A moment hierarchy for spins 1 on a rhombic triacontahedron

All 32 sites have spin s = 1. H = Σ J Sᵢ·Sⱼ over 60 bonds:
J = 1 on the path 1–2–…–13, the path 14–15–…–18, the path 19–20–…–23, 1–4, 1–26, 2–9, 2–14, 2–25, 3–8, 4–7, 4–30, 5–29, 6–13, 6–23, 6–31, 8–11, 8–13, 10–14, 10–16, 10–18, 12–18, 12–23, 12–24, 15–19, 15–25, 15–27, 17–19, 17–21, 17–24, 20–27, 20–28, 20–32, 22–24, 22–31, 22–32, 25–26, 26–27, 26–28, 26–30, 28–29, 29–30, 29–31, 29–32
It has 1.9×10¹⁵ states and 120 site symmetries. Enclose its ground-state energy E₀.

Bounds are rounded outwards (lower ones down, upper ones up). Gaps and percentages come from the printed bounds.

Luttinger–Tisza. As a matrix, J + diag(μ) ⪰ 0 for μ = 3 on {1,3,5,7,9,11,13,14,16,18,19,21,23,24,25,27,28,30,31,32} and 5 on {2,4,6,8,10,12,15,17,20,22,26,29}. Then H + ½Σ μSᵢ² is a sum of squares, and E₀ ≥ −½Σ μ s(s+1) = −½(20×3×2 + 12×5×2) ≥ −120.000. With s² instead, unentangled states have ⟨H⟩ ≥ −60.000.

Or split H into solvable pieces and their symmetry images, and add up the minima. S(A) sums the spins on the sites A:
  S₂·S(1,3,9,14,25) ≥ −1×(5 + 1) = −6 [12 images]
So E₀ ≥ −12×6 = −72. Luttinger–Tisza's optimum would make S₂·S(1,3,9,14,25) ≈ −10.0, below its minimum.

Matrix-product states of spin 8 keeping 10, 30, 100 and 300 multiplets (100 s) certify E₀ ≤ −68.013, −69.219, −69.637 and −69.730. From below, minimize ⟨H⟩ over moments that obey ⟨O†O⟩ ≥ 0 for O in a growing span of operators, and two commutator conditions that any ground state meets. Quadratics are Sᵢ·Sⱼ, Sᵢ×Sⱼ and the symmetric traceless tensors SᵢᵃSⱼᵇ (also with i = j). Gaps are relative to the best trial energy, −69.730:
  the identity and the 32 spins, which is Luttinger–Tisza with the best μ (12 moments, <0.1 s): E₀ ≥ −120.000, gap 72%
  + quadratics on the 60 bonds (104 moments, 0.2 s): E₀ ≥ −72.993, gap 4.7%
  + quadratics on 180 pairs within distance 2 (480 moments, 1 s): E₀ ≥ −70.449, gap 1.0%
  + quadratics on all 496 pairs (1221 moments, 18 s): E₀ ≥ −70.017, gap 0.41%
  + ⟨[H, Sᵢ·Sⱼ×Sₖ]⟩ = 0 (1221 moments, 12 s): no gain at this precision
  + ⟨[O†, [H, O]]⟩ ≥ 0 (1221 moments, 34 s): E₀ ≥ −69.996, gap 0.38%
  + Sᵢ(Sⱼ·Sₖ) and Sᵢ·Sⱼ×Sₖ on connected sites (3549 moments, 120 s): E₀ ≥ −69.800, gap 0.10%
So −2.1813 ≤ E₀/32 ≤ −2.1790. Entanglement gains at least −60 + 69.73 = 9.73, and the enclosure's width, 0.07, is 0.72% of that.

The quadratics gain 49.983 in reaching −70.017. That bound falls to −73.714 (7% of the gain lost) without Sᵢ·Sⱼ, falls to −87.118 (34% of the gain lost) without Sᵢ×Sⱼ and barely changes without the tensors.

Uncertified mean ⟨Sᵢ·Sⱼ⟩ in the last relaxation (trial state in brackets), for 430 of the 496 pairs:
  distance 1: −1.163 (−1.162) on 60 pairs like 1–2
  distance 2: 0.959 (0.959) on 30 pairs like 1–3, 0.912 (0.913) on 60 pairs like 1–5, 0.873 (0.873) on 30 pairs like 2–4
  distance 3: −0.828 (−0.830) on 60 pairs like 1–6, −0.855 (−0.857) on 60 pairs like 1–8
  distance 4: 0.859 (0.861) on 60 pairs like 1–11
  distance 5: −0.794 (−0.798) on 60 pairs like 1–12
  distance 6: 0.840 (0.843) on 10 pairs like 1–24
The pieces' gap of 3.3% arises as the trial state's unrounded correlations give S₂·S(1,3,9,14,25) ≈ −5.81 against −6.

With ⟨H⟩ at most the trial energy, quadratics and commutators certify that in any ground state ⟨Sᵢ·Sⱼ⟩, averaged over the 30 pairs like 1–3, is in [0.934, 0.966], out of [−2, 1]. Likewise 68.5 ≤ S(S+1) ≤ 75.2, so the total spin is 8. As no loop is frustrated, Lieb–Mattis agrees.